Which importance score picks the best cubic operators

Example 1: H₂ beside thioformaldehyde, 4.25 Å apart (singlet), in 6-31G

H₂ beside thioformaldehyde, stacked in parallel 4.25 Å apart (atoms 1 to 2 are the first one's). Its nuclei are fixed at these points, in Å:
H1 −0.388 −3.923 0
H2 0.388 −3.923 0
C 1.023 0.327 0
S −0.582 0.327 0
H5 1.59 0.327 −0.922
H6 1.59 0.327 0.922
We keep 14 electrons in 24 localized RHF/6-31G orbitals, and freeze 12 core electrons. Filled in Hartree–Fock: 1 = σ(H1–H2), 2 = σ(C–S), 3 = πy(C–S), 4 = σ(C–H5), 5 = σ(C–H6), 6 = s(S), 7 = pz(S). Empty: 8 = σ*(H1–H2), 9 = σ*(C–S), 10 = πy*(C–S), 11 = σ*(C–H5), 12 = σ*(C–H6). Outer (empty, and beyond the valence shells): 13 = s on H1; 14 = s on H2; 15–18 = s, px, py, pz on C; 19–22 = s, px, py, pz on S; 23 = s on H5; 24 = s on H6.

H is the Hamiltonian in these orbitals, defined by its integrals rounded to doubles, and E₀ is its lowest singlet energy, in this finite basis and not the continuum. Energies are in millihartree, measured from the Hartree–Fock energy, rounded to −437.58171 hartree. Hartree–Fock means the solution that our iterations reach, which need not be the lowest. Bounds are proved, rounding errors included, and other numbers are only computed. The bounds are rounded outwards, and the windows between them come from the printed numbers. A solve can stop short of its optimum, usually by under 0.1 millihartree, so two solves of the same program can differ slightly.

A lower bound L comes from a semidefinite program that writes H − L as a sum of squares, plus terms that vanish at this electron number and spin. The P, Q and G conditions supply the squares O†O in which O is a sum of terms a_p a_q (P), of terms a†_p a†_q (Q), or of terms a†_p a_q and a constant (G). The T2′ condition supplies (C + u)†(C + u) + (C + v)(C + v)†, whose three-body parts cancel. Here C is a sum of cubic terms a†_p a_q a_r, and u and v are sums of single annihilators. We use the doublet part of T2′, in which C has spin ½ and is a sum of terms E_pq a_r, where E_pq = a†_p↑ a_q↑ + a†_p↓ a_q↓. The dual program minimizes the energy over one- and two-electron density matrices that give the vanishing terms a zero mean and no allowed square a negative one. No real state need have these relaxed density matrices. A square's mean is a quadratic form in its coefficients, so each condition says that this form's matrix has no negative eigenvalue. To write it, we normal-order the terms with respect to Hartree–Fock, and count distinct products of spin-orbital operators as orthonormal.

An upper bound comes from a trial state, for which we try two or more choices of orbitals and starting point, suggested by a rough solve with T2′, and keep the most promising. Apart from the bound, we compute the state's second-order perturbation correction, from a random sample of its terms if there are too many to sum.

A selected-CI trial state of about 500,000 determinants in localized orbitals gives E₀ ≤ −199.0, and second-order perturbation theory would lower its energy by 0.42. P, Q and G give E₀ ≥ −248.7, so the window between the bounds is 49.7 wide.

The whole T2′ matrix has rows for 24³ = 13824 index triples pqr. It gives E₀ ≥ −200.9, a window of 1.9. We now start from no triples, and add them in batches. In each round every score below proposes the remaining triples that it ranks highest, we solve with each proposal, and we keep the one that gains most. The batches' sizes are drawn at random, first as 2% to 4% of all triples and then as 45% to 90% of those that we have, and rounded to one figure. We stop once we have 97% of the whole matrix's gain, or when the next batch, before rounding, would take us past 70% of its triples. The triples pqr and prq go together, with the larger of their scores. We work out the scores with energies in hartree, and add 10⁻⁷ d_p d_q d_r to break ties. Here d_p is how far the trial state's occupation of p lies from Hartree–Fock's.
- least change: the least of d_p, d_q and d_r.
- occupied annihilators: how many of q and r are occupied in Hartree–Fock.
- exchange: the exchange integral (pq|qp) times d_r.
- integrals: the sum of (pq|sr)² over s ≠ r.
- amplitudes: the sum over s of the squared first-order amplitude (pq|sr)/(|f_p − f_q| + |f_s − f_r|), with f the diagonal of the spin-averaged Fock matrix, when q and r are occupied and p and s empty or the reverse.
- weighted eigenvectors: the triple's diagonal element in the whole T2′ matrix at the present relaxed density matrices, times its squared coefficient in the ten lowest eigenvectors, each weighted by the size of its eigenvalue, and averaged over pqr and prq.
- random: a random number.

In order of the orbitals, d = 0.031, 0.030, 0.113, 0.029, 0.029, 0.018, 0.018, 0.026, 0.032, 0.108, 0.023, 0.023, 0.003, 0.003, 0.002, 0.004, 0.005, 0.005, 0.008, 0.004, 0.005, 0.011, 0.003, 0.003.

Before trying a change, we find the lowest and the fifth-lowest eigenvalue of the enlarged T2′ matrix at the present relaxed density matrices, in thousandths. A negative eigenvalue is a violation, and any above −0.05 is shown as 0. For each proposal we also give its two highest triples, and its commonest patterns. A pattern such as e†ff says that p is an empty valence orbital and q and r are filled, and o is outer.

Round 1, with a batch of at most 400 triples.
score | highest triples | patterns | lowest eigenvalue | fifth
least change | (3,3,3) (3,10,3) | f†ff 31%, f†fe 30%, e†fe 14% | −7.3 | −3.3
occupied annihilators | (3,3,3) (10,3,3) | f†ff 48%, e†ff 42%, o†ff 10% | −4.9 | −1.3
exchange | (4,4,3) (5,5,3) | f†ff 19%, f†fe 17%, e†fe 17% | −4.2 | −2.3
integrals | (1,8,8) (8,8,1) | f†fo 12%, e†eo 12%, f†fe 12% | −5.2 | −2.3
amplitudes | (10,3,3) (3,10,10) | f†eo 27%, o†ff 22%, e†ff 20% | −11.8 | −6.3
weighted eigenvectors | (3,10,10) (10,3,3) | e†ff 23%, f†ee 16%, f†eo 12% | −20.3 | −9.6
random | (22,10,2) (6,20,13) | o†fo 15%, f†fo 10%, o†eo 10% | 0 | 0
Gains (here and below, from the unrounded bounds), largest first: weighted eigenvectors 14.5, amplitudes 10.6, integrals 1.4, occupied annihilators 1.3, least change 0.83, exchange 0.76, random 0.00.
The best proposal makes 400 triples and gives E₀ ≥ −234.2, a window of 35.2.

Round 2, with a batch of at most 300 triples.
score | highest triples | patterns | lowest eigenvalue | fifth
least change | (9,10,3) (3,9,9) | f†ff 33%, f†fe 31%, e†fe 17% | −2.1 | −1.2
occupied annihilators | (1,3,3) (3,3,1) | f†ff 57%, e†ff 31%, o†ff 13% | −2.2 | −0.9
exchange | (2,3,2) (8,8,3) | o†fo 23%, o†eo 21%, f†fe 17% | −3.8 | −2.0
integrals | (1,8,8) (8,8,1) | f†fo 17%, e†eo 16%, o†eo 13% | −3.4 | −2.2
amplitudes | (8,1,1) (1,8,8) | f†eo 35%, o†ff 30%, f†oo 25% | −4.9 | −3.5
weighted eigenvectors | (1,8,8) (1,1,1) | f†eo 30%, f†oo 17%, o†ff 13% | −6.4 | −5.2
random | (15,13,2) (6,9,3) | o†eo 17%, o†fo 15% | −1.2 | −0.7
Gains, largest first: weighted eigenvectors 9.8, amplitudes 9.5, integrals 4.9, exchange 3.6, occupied annihilators 1.0, least change 0.90, random 0.90.
The best proposal makes 699 triples and gives E₀ ≥ −224.4, a window of 25.4.

Round 3, with a batch of at most 400 triples.
score | highest triples | patterns | lowest eigenvalue | fifth
least change | (9,10,3) (1,3,3) | f†fe 32%, f†ff 24%, e†fe 20% | −2.2 | −1.1
occupied annihilators | (1,3,3) (3,3,1) | f†ff 58%, e†ff 29%, o†ff 13% | −2.6 | −1.0
exchange | (2,3,2) (8,8,3) | o†fo 30%, o†eo 21%, f†fe 14% | −3.1 | −1.7
integrals | (5,24,5) (4,23,4) | f†fo 17%, o†eo 15%, o†fo 13% | −2.3 | −1.7
amplitudes | (8,1,1) (14,1,1) | o†ff 34%, f†eo 31%, f†oo 25% | −3.5 | −1.9
weighted eigenvectors | (19,7,7) (20,3,3) | f†eo 19%, o†ff 14%, f†oo 14% | −4.5 | −3.2
random | (1,13,3) (23,19,2) | f†fo 12%, o†fo 12%, o†oo 11% | −0.7 | −0.4
Gains, largest first: weighted eigenvectors 8.1, amplitudes 7.6, integrals 5.1, exchange 3.3, occupied annihilators 1.3, least change 0.93, random 0.92.
The best proposal makes 1098 triples and gives E₀ ≥ −216.3, a window of 17.3.

Round 4, with a batch of at most 900 triples.
score | highest triples | patterns | lowest eigenvalue | fifth
least change | (1,3,3) (3,3,1) | f†fe 31%, e†fe 25%, f†ff 15% | −1.6 | −1.1
occupied annihilators | (1,3,3) (3,3,1) | o†ff 51%, f†ff 26%, e†ff 13% | −1.7 | −1.0
exchange | (2,3,2) (2,10,2) | o†fo 22%, o†eo 16% | −2.3 | −1.4
integrals | (5,24,5) (4,23,4) | o†fo 18%, o†oo 16%, f†fo 14% | −2.2 | −1.9
amplitudes | (8,1,1) (14,1,1) | f†oo 38%, f†eo 28%, o†ff 25% | −2.3 | −0.9
weighted eigenvectors | (12,10,5) (3,5,4) | f†fe 12%, f†oo 11%, f†ff 10% | −3.4 | −3.0
random | (1,3,3) (2,19,6) | o†fo 17%, o†oo 12%, f†fo 11% | −1.1 | −0.7
Gains, largest first: weighted eigenvectors 8.0, integrals 7.8, exchange 4.8, amplitudes 4.2, occupied annihilators 3.4, random 2.0, least change 1.5.
The best proposal makes 1997 triples and gives E₀ ≥ −208.2, a window of 9.2.

Round 5, with a batch of at most 2000 triples.
score | highest triples | patterns | lowest eigenvalue | fifth
least change | (1,3,3) (1,10,3) | f†fe 15%, f†fo 12%, e†fe 10% | −1.2 | −0.9
occupied annihilators | (1,3,3) (8,3,3) | o†ff 20%, f†fo 16%, f†fe 15% | −1.2 | −0.9
exchange | (8,10,8) (14,14,3) | o†fo 17%, o†eo 13%, f†fo 12% | −1.4 | −1.2
integrals | (1,8,1) (8,1,1) | o†oo 21%, o†fo 19%, o†eo 12% | −1.8 | −1.4
amplitudes | (8,1,1) (14,1,1) | f†oo 36%, f†eo 28%, o†ff 19% | −1.0 | −0.6
weighted eigenvectors | (8,1,1) (10,10,8) | o†fo 13%, f†fo 11% | −2.2 | −1.9
random | (14,11,7) (17,23,15) | o†fo 16%, o†oo 13%, o†eo 11% | −0.9 | −0.6
Gains, largest first: weighted eigenvectors 5.9, integrals 5.6, exchange 4.5, occupied annihilators 2.3, random 2.0, amplitudes 1.8, least change 1.5.
The best proposal makes 3996 triples and gives E₀ ≥ −202.4, a window of 3.4.

Round 6, with a batch of at most 2000 triples.
score | highest triples | patterns | lowest eigenvalue | fifth
least change | (1,3,3) (1,10,3) | f†fo 12% | −0.8 | −0.2
occupied annihilators | (1,3,3) (9,3,1) | f†fo 23%, e†fo 17%, o†fe 16% | −0.8 | −0.2
exchange | (14,14,3) (13,13,3) | o†fo 15%, o†eo 14%, o†oo 12% | −0.6 | −0.4
integrals | (13,13,8) (14,14,8) | o†oo 24%, o†fo 20%, o†eo 17% | −0.5 | −0.4
amplitudes | (1,13,8) (1,14,8) | f†oo 30%, f†eo 20%, o†ff 14% | −0.7 | −0.2
weighted eigenvectors | (1,3,3) (6,1,1) | o†fo 21%, e†fo 13%, o†eo 12% | −1.2 | −0.5
random | (2,21,4) (10,24,12) | o†fo 18%, o†oo 17%, o†eo 13% | −0.4 | −0.2
Gains, largest first: integrals 1.2, weighted eigenvectors 1.1, exchange 0.98, random 0.56, occupied annihilators 0.37, least change 0.31, amplitudes 0.25.
The best proposal makes 5995 triples and gives E₀ ≥ −201.2, a window of 2.2.

So 43% of the triples gain 47.5 of the possible 47.8, or 99%.

Example 2: ethanethiol with its C1–C2 bond stretched to 2.55 Å, in 6-31G

The definitions and methods carry over from above, with every symbol now referring to this example.

Ethanethiol (C₂H₆S, SMILES CCS, with its heavy atoms numbered from the left), with its C1–C2 bond stretched from 1.52 to 2.55 Å. Its nuclei are fixed at these points, in Å:
C1 0.125 0.87 −2.175
C2 −0.115 −0.843 −0.301
S 0.052 −0.084 1.355
H4 1.077 1.39 −2.095
H5 0.08 0.37 −3.141
H6 −0.676 1.606 −2.129
H7 0.682 −1.586 −0.343
H8 −1.078 −1.352 −0.34
H9 −0.972 0.757 1.226
We keep 20 electrons in 36 localized RHF/6-31G orbitals, and freeze 14 core electrons. Filled in Hartree–Fock: 1 = σ(C1–C2), 2 = σ(C1–H4), 3 = σ(C1–H5), 4 = σ(C1–H6), 5 = σ(C2–S), 6 = σ(C2–H7), 7 = σ(C2–H8), 8 = sp(S), 9 = p(S), 10 = σ(S–H9). Empty: 11 = σ*(C1–C2), 12 = σ*(C1–H4), 13 = σ*(C1–H5), 14 = σ*(C1–H6), 15 = σ*(C2–S), 16 = σ*(C2–H7), 17 = σ*(C2–H8), 18 = σ*(S–H9). Outer (empty, and beyond the valence shells): 19–22 = s, px, py, pz on C1; 23–26 = s, px, py, pz on C2; 27–30 = s, px, py, pz on S; 31 = s on H4; 32 = s on H5; 33 = s on H6; 34 = s on H7; 35 = s on H8; 36 = s on H9.

Energies are in millihartree, measured from the Hartree–Fock energy, rounded to −476.50583 hartree.

A selected-CI trial state of about 1 million determinants in localized orbitals gives E₀ ≤ −319.6, and second-order perturbation theory would lower its energy by 6.8. P, Q and G give E₀ ≥ −417.2, so the window between the bounds is 97.6 wide.

The whole T2′ matrix has rows for 36³ = 46656 index triples pqr. It gives E₀ ≥ −329.1, a window of 9.5. We now start from no triples, and add them in batches. Here d_p is how far the trial state's occupation of p lies from Hartree–Fock's, and Γ_ps,qr = Σ_στ ⟨a†_pσ a†_sτ a_rτ a_qσ⟩ is the two-electron density matrix.
- product: d_p d_q d_r.
- trial Γ: the sum of Γ_ps,qr² over s in the trial state, for p and s different from q and r.
- discrepancy: the sum over s of the squared difference between the present relaxed Γ_ps,qr and the trial state's.

In order of the orbitals, d = 0.231, 0.028, 0.028, 0.028, 0.041, 0.029, 0.029, 0.019, 0.025, 0.029, 0.229, 0.023, 0.023, 0.023, 0.041, 0.023, 0.023, 0.030, 0.002, 0.004, 0.005, 0.005, 0.003, 0.004, 0.005, 0.004, 0.007, 0.007, 0.007, 0.005, 0.003, 0.003, 0.003, 0.003, 0.003, 0.002.

Round 1, with a batch of at most 900 triples.
score | highest triples | patterns | lowest eigenvalue | fifth
product | (1,1,1) (1,11,1) | f†fe 23%, f†ff 19%, e†fe 17% | −9.5 | −5.3
occupied annihilators | (1,1,1) (11,1,1) | f†ff 47%, e†ff 35%, o†ff 18% | −9.4 | −1.0
exchange | (7,7,1) (6,6,1) | f†ff 19%, e†fe 17%, f†fe 16% | −7.6 | −3.0
integrals | (1,11,11) (11,11,1) | f†fo 11%, e†fe 10%, o†eo 10% | −6.4 | −4.7
trial Γ | (1,11,11) (11,1,1) | f†eo 32%, o†ff 21%, e†ff 17% | −13.1 | −6.1
discrepancy | (1,9,1) (8,9,8) | e†ff 27%, f†ff 24%, f†fe 19% | −21.8 | −10.7
weighted eigenvectors | (11,1,1) (1,11,11) | f†ee 20%, e†ff 20%, f†eo 16% | −27.1 | −16.3
Gains (here and below, from the unrounded bounds), largest first: weighted eigenvectors 18.3, discrepancy 12.1, trial Γ 8.1, integrals 4.4, exchange 1.1, product 0.59, occupied annihilators 0.56.
The best proposal makes 900 triples and gives E₀ ≥ −398.9, a window of 79.3.

Round 2, with a batch of at most 700 triples.
score | highest triples | patterns | lowest eigenvalue | fifth
product | (15,11,1) (1,18,1) | f†fe 29%, f†ff 22%, e†fe 18% | −6.3 | −4.2
occupied annihilators | (10,1,1) (4,1,1) | f†ff 53%, e†ff 28%, o†ff 20% | −4.9 | −3.2
exchange | (7,11,7) (6,11,6) | o†fo 19%, e†fe 17%, f†fe 16% | −6.5 | −5.0
integrals | (36,36,18) (7,35,7) | f†fo 13%, o†eo 13%, o†fo 12% | −5.6 | −3.9
trial Γ | (27,9,8) (13,3,2) | f†eo 34%, o†ff 25%, f†oo 16% | −6.6 | −5.0
discrepancy | (5,9,5) (8,9,8) | e†ff 23%, f†fe 23%, f†ff 19% | −10.1 | −6.5
weighted eigenvectors | (9,28,28) (10,18,10) | f†eo 35%, f†oo 14%, f†ff 12% | −13.8 | −9.2
Gains, largest first: trial Γ 18.8, weighted eigenvectors 15.9, integrals 13.2, discrepancy 11.9, exchange 8.0, occupied annihilators 3.7, product 3.5.
The best proposal makes 1600 triples and gives E₀ ≥ −380.1, a window of 60.5.

Round 3, with a batch of at most 800 triples.
score | highest triples | patterns | lowest eigenvalue | fifth
product | (15,11,1) (1,18,1) | f†fe 30%, f†ff 22%, e†fe 18% | −6.9 | −5.1
occupied annihilators | (10,1,1) (4,1,1) | f†ff 52%, e†ff 31%, o†ff 17% | −7.3 | −3.9
exchange | (7,11,7) (6,11,6) | o†fo 23%, f†fe 17%, e†fe 16% | −10.3 | −5.5
integrals | (36,36,18) (7,35,7) | f†fo 14%, e†eo 14%, o†fo 13% | −5.9 | −3.8
trial Γ | (22,4,2) (14,5,4) | f†eo 26%, o†ff 18%, f†oo 14% | −3.5 | −2.6
discrepancy | (10,11,10) (3,11,3) | f†fe 30%, e†ff 19%, f†ff 19% | −11.3 | −6.7
weighted eigenvectors | (18,18,18) (18,18,10) | f†ff 20%, f†fe 17%, f†eo 15% | −14.9 | −9.8
Gains, largest first: integrals 13.7, weighted eigenvectors 13.0, discrepancy 11.8, trial Γ 9.8, exchange 9.7, occupied annihilators 5.3, product 4.7.
The best proposal makes 2400 triples and gives E₀ ≥ −366.4, a window of 46.8.

Round 4, with a batch of at most 2000 triples.
score | highest triples | patterns | lowest eigenvalue | fifth
product | (15,11,1) (1,18,1) | f†fe 21%, e†fe 18%, f†ff 12% | −8.3 | −6.8
occupied annihilators | (10,1,1) (4,1,1) | f†ff 44%, o†ff 28%, e†ff 28% | −8.6 | −5.3
exchange | (10,10,1) (18,18,1) | o†fo 16%, o†eo 13%, f†fe 12% | −9.1 | −6.4
integrals | (13,22,22) (20,12,2) | o†oo 16%, o†fo 14%, o†eo 11% | −7.8 | −4.7
trial Γ | (22,4,2) (14,5,4) | f†eo 26%, o†ff 17%, f†oo 16% | −3.9 | −3.4
discrepancy | (4,9,4) (3,9,3) | o†ff 26%, f†eo 17%, e†ff 15% | −9.6 | −7.2
weighted eigenvectors | (1,18,1) (7,10,7) | f†eo 22%, f†ff 18%, f†fe 13% | −13.0 | −9.4
Gains, largest first: trial Γ 15.3, weighted eigenvectors 13.6, integrals 13.1, discrepancy 12.7, exchange 11.9, occupied annihilators 8.9, product 8.3.
The best proposal makes 4400 triples and gives E₀ ≥ −351.1, a window of 31.5.

Round 5, with a batch of at most 2000 triples.
score | highest triples | patterns | lowest eigenvalue | fifth
product | (15,11,1) (1,18,1) | f†fe 21%, e†fe 18%, f†ff 12% | −7.4 | −5.9
occupied annihilators | (10,1,1) (1,10,5) | f†ff 43%, o†ff 37%, e†ff 20% | −8.6 | −5.6
exchange | (10,10,1) (18,18,1) | o†fo 18%, o†eo 14%, f†fe 11% | −8.7 | −6.4
integrals | (13,22,22) (20,12,2) | o†oo 17%, o†fo 16%, o†eo 13% | −7.5 | −4.4
trial Γ | (11,22,9) (2,23,20) | f†eo 22%, f†oo 20%, o†ff 14% | −4.0 | −2.7
discrepancy | (3,9,3) (2,9,2) | o†ff 21%, f†fe 13%, e†ff 13% | −9.0 | −6.3
weighted eigenvectors | (1,18,1) (7,10,7) | f†ff 29%, f†fe 19%, e†fe 11% | −11.8 | −8.5
Gains, largest first: integrals 8.6, weighted eigenvectors 8.2, exchange 8.0, trial Γ 6.3, discrepancy 6.0, product 5.5, occupied annihilators 4.8.
The best proposal makes 6399 triples and gives E₀ ≥ −342.5, a window of 22.9.

Round 6, with a batch of at most 4000 triples.
score | highest triples | patterns | lowest eigenvalue | fifth
product | (15,11,1) (1,18,1) | f†fe 18%, f†ff 16%, e†fe 15% | −6.4 | −5.6
occupied annihilators | (10,1,1) (1,10,5) | o†ff 30%, f†ff 20%, f†fe 12% | −6.0 | −4.9
exchange | (33,33,15) (31,31,15) | o†fo 15%, o†eo 13%, o†fe 11% | −5.2 | −4.3
integrals | (19,20,11) (28,29,29) | o†oo 19%, o†fo 15%, o†eo 14% | −5.0 | −4.4
trial Γ | (11,22,9) (2,23,20) | f†eo 20%, f†oo 20%, o†ff 14% | −3.1 | −2.9
discrepancy | (9,11,7) (9,11,6) | o†ff 21%, f†eo 17%, f†oo 14% | −5.4 | −4.4
weighted eigenvectors | (4,10,4) (4,18,4) | f†fe 18%, f†ff 18%, e†fe 12% | −7.8 | −6.6
Gains, largest first: trial Γ 7.6, occupied annihilators 7.4, weighted eigenvectors 7.4, integrals 6.9, discrepancy 6.8, product 6.4, exchange 6.1.
The best proposal makes 10398 triples and gives E₀ ≥ −334.9, a window of 15.3.

Round 7, with a batch of at most 7000 triples.
score | highest triples | patterns | lowest eigenvalue | fifth
product | (1,18,1) (18,11,11) | f†fe 15%, f†fo 12%, e†fe 12% | −5.6 | −4.2
occupied annihilators | (10,1,1) (5,10,1) | f†fo 19%, f†fe 15%, e†fo 15% | −5.4 | −3.8
exchange | (33,33,15) (31,31,15) | o†fo 13%, o†eo 13%, o†fe 12% | −5.4 | −3.9
integrals | (19,20,11) (28,29,29) | o†fo 19%, o†oo 19%, o†eo 18% | −4.5 | −3.1
trial Γ | (1,12,7) (22,10,7) | f†oo 15%, f†fo 13%, o†fo 11% | −3.0 | −2.4
discrepancy | (5,5,4) (5,5,3) | f†fo 16%, f†oo 15%, f†fe 12% | −5.7 | −4.2
weighted eigenvectors | (4,10,4) (4,18,4) | f†fo 16%, f†fe 13%, e†eo 11% | −6.3 | −4.8
Gains, largest first: integrals 4.3, exchange 4.0, trial Γ 4.0, weighted eigenvectors 3.7, product 3.5, discrepancy 3.3, occupied annihilators 3.2.
The best proposal makes 17397 triples and gives E₀ ≥ −330.6, a window of 11.0.

So 37% of the triples gain 86.6 of the possible 88.1, or 98%.